A sum of squares for free fermions on an octahedron

The c are fermion operators, and n = c†c. There are N particles. Enclose the lowest eigenvalue E₀ of
  (a) H = (c†₁c₂ − c†₁c₃ + 2c†₁c₄ − c†₁c₅ − c†₂c₃ + 2c†₂c₄ − c†₂c₆ − c†₃c₅ − c†₃c₆ + 2c†₄c₅ + 2c†₄c₆ + c†₅c₆ + h.c.); N = 4
  (b) H = (c†₁c₂ + c†₁c₃ + c†₁c₄ + c†₁c₅ + c†₂c₃ + c†₂c₄ + c†₂c₆ + c†₃c₅ + c†₃c₆ + c†₄c₅ + c†₄c₆ + c†₅c₆ + h.c.); N = 3

Bounds are rounded outwards (lower ones down, upper ones up). Unless stated otherwise, percentages come from the rounded numbers as printed.

(a) The aim is to write the energy as a constant plus squares A†A, whose means cannot be negative. H is unchanged by complex conjugation and the site permutations (1 2)(5 6) and (1 5)(2 6). Average the ground state over the group that these generate, and write ≃ between operators that then have equal means. Then H ≃ 4c†₁c₂ − 8c†₁c₃ + 16c†₁c₄ − 4c†₁c₅. Take
  A₁ = c₃ − 2c₄ − 2c₅ − 2c₆
    A₁†A₁ = n₃ + 4n₄ + 4n₅ + 4n₆ − (2c†₃c₄ + 2c†₃c₅ + 2c†₃c₆ − 4c†₄c₅ − 4c†₄c₆ − 4c†₅c₆ + h.c.) ≃ 8n₁ + n₃ + 4n₄ + 8c†₁c₂ − 8c†₁c₃ + 16c†₁c₄ − 4c†₃c₄
  A₂ = 2c†₁ + c†₃ − 2c†₄ + 2c†₅
    A₂†A₂ = 13 − 4n₁ − n₃ − 4n₄ − 4n₅ − (2c†₁c₃ − 4c†₁c₄ + 4c†₁c₅ − 2c†₃c₄ + 2c†₃c₅ − 4c†₄c₅ + h.c.) ≃ 13 − 8n₁ − n₃ − 4n₄ − 8c†₁c₃ + 16c†₁c₄ − 8c†₁c₅ + 4c†₃c₄
Let W = A₁†A₁ + A₂†A₂, and compare it with the energy term by term:
operator | coefficient in W | in 2H
c†₁c₂ | 8 | 8
c†₁c₃ | −8 − 8 = −16 | −16
c†₁c₄ | 16 + 16 = 32 | 32
c†₁c₅ | −8 | −8
n₃ | 1 − 1 = 0 | 0
c†₃c₄ | −4 + 4 = 0 | 0
n₄ | 4 − 4 = 0 | 0
n₁ | 8 − 8 = 0 | 0
1 | 13 | 0
So 2H ≃ W − 13. As ⟨W⟩ ≥ 0, E₀ ≥ −13/2 = −6.5.

For an upper bound, take the state (unnormalized; a ket lists its sites' occupations, and its own creation operators stand in the order of those sites):
  6|111010⟩ − 6|111001⟩ + 3|110110⟩ − 3|110101⟩ + 7|101110⟩ − 7|101101⟩ + 6|101011⟩ + 3|100111⟩ − 7|011110⟩ + 7|011101⟩ − 6|011011⟩ − 3|010111⟩ on sites 1, 2, 3, 4, 5 and 6, with ⟨c†₁c₂⟩ = ⟨c†₅c₆⟩ = −143/376, ⟨c†₁c₃⟩ = ⟨c†₂c₃⟩ = ⟨c†₃c₅⟩ = ⟨c†₃c₆⟩ = 21/188, ⟨c†₁c₄⟩ = ⟨c†₂c₄⟩ = ⟨c†₄c₅⟩ = ⟨c†₄c₆⟩ = −21/94, ⟨c†₁c₅⟩ = ⟨c†₂c₆⟩ = 45/376
This gives 4·(−143/376) − 8·(21/188) + 16·(−21/94) − 4·(45/376) = −304/47 from the hopping. So ⟨H⟩ = −304/47 ≤ −6.4680.

Hence −6.5 ≤ E₀ ≤ −6.4680, a gap of 0.49% of the energy that the trial state gains by hopping (6.468). Numerically (uncertified) E₀ ≈ −6.4721, so the lower bound has 87% of the slack. Of the unrounded lower bound's slack in the ground state, in shares rounded to add up, the squares in turn hold 50%, 50%.

(b) H is unchanged by complex conjugation and the site permutations (1 2 3 6 5 4), (1 6) and (1 2 6 5). Average the ground state over the group that these generate, and write ≃ between operators that then have equal means. Then H ≃ 24c†₁c₂. Take
  A₁ = c₁ + c₂ + c₃ + c₄ + c₅ + c₆
    A₁†A₁ = n₁ + n₂ + n₃ + n₄ + n₅ + n₆ + (c†₁c₂ + c†₁c₃ + c†₁c₄ + c†₁c₅ + c†₁c₆ + c†₂c₃ + c†₂c₄ + c†₂c₅ + c†₂c₆ + c†₃c₄ + c†₃c₅ + c†₃c₆ + c†₄c₅ + c†₄c₆ + c†₅c₆ + h.c.) ≃ 6n₁ + 24c†₁c₂ + 6c†₁c₆
  A₂ = c†₁ − c†₂ − c†₅ + c†₆
    A₂†A₂ = 4 − n₁ − n₂ − n₅ − n₆ + (c†₁c₂ + c†₁c₅ − c†₁c₆ − c†₂c₅ + c†₂c₆ + c†₅c₆ + h.c.) ≃ 4 − 4n₁ + 8c†₁c₂ − 4c†₁c₆
Let W = 2A₁†A₁ + 3A₂†A₂:
operator | in W | in 3H
c†₁c₂ | 2·24 + 3·8 = 72 | 72
n₁ | 2·6 + 3·(−4) = 0 | 0
c†₁c₆ | 2·6 + 3·(−4) = 0 | 0
1 | 3·4 = 12 | 0
So 3H ≃ W − 12. Thus E₀ ≥ −4.

For an upper bound, take the state:
  |111000⟩ + |110100⟩ − 2|110001⟩ − |101010⟩ + 2|101001⟩ − |100110⟩ + 2|100101⟩ − 2|100011⟩ − |011001⟩ − |010101⟩ + |001011⟩ + |000111⟩ on sites 1, 2, 3, 4, 5 and 6, with ⟨c†₁c₂⟩ = ⟨c†₁c₃⟩ = ⟨c†₁c₄⟩ = ⟨c†₁c₅⟩ = ⟨c†₂c₃⟩ = ⟨c†₂c₄⟩ = ⟨c†₂c₆⟩ = ⟨c†₃c₅⟩ = ⟨c†₃c₆⟩ = ⟨c†₄c₅⟩ = ⟨c†₄c₆⟩ = ⟨c†₅c₆⟩ = −1/6
This gives 24·(−1/6) = −4 from the hopping. So ⟨H⟩ = −4. The bounds meet, so E₀ = −4.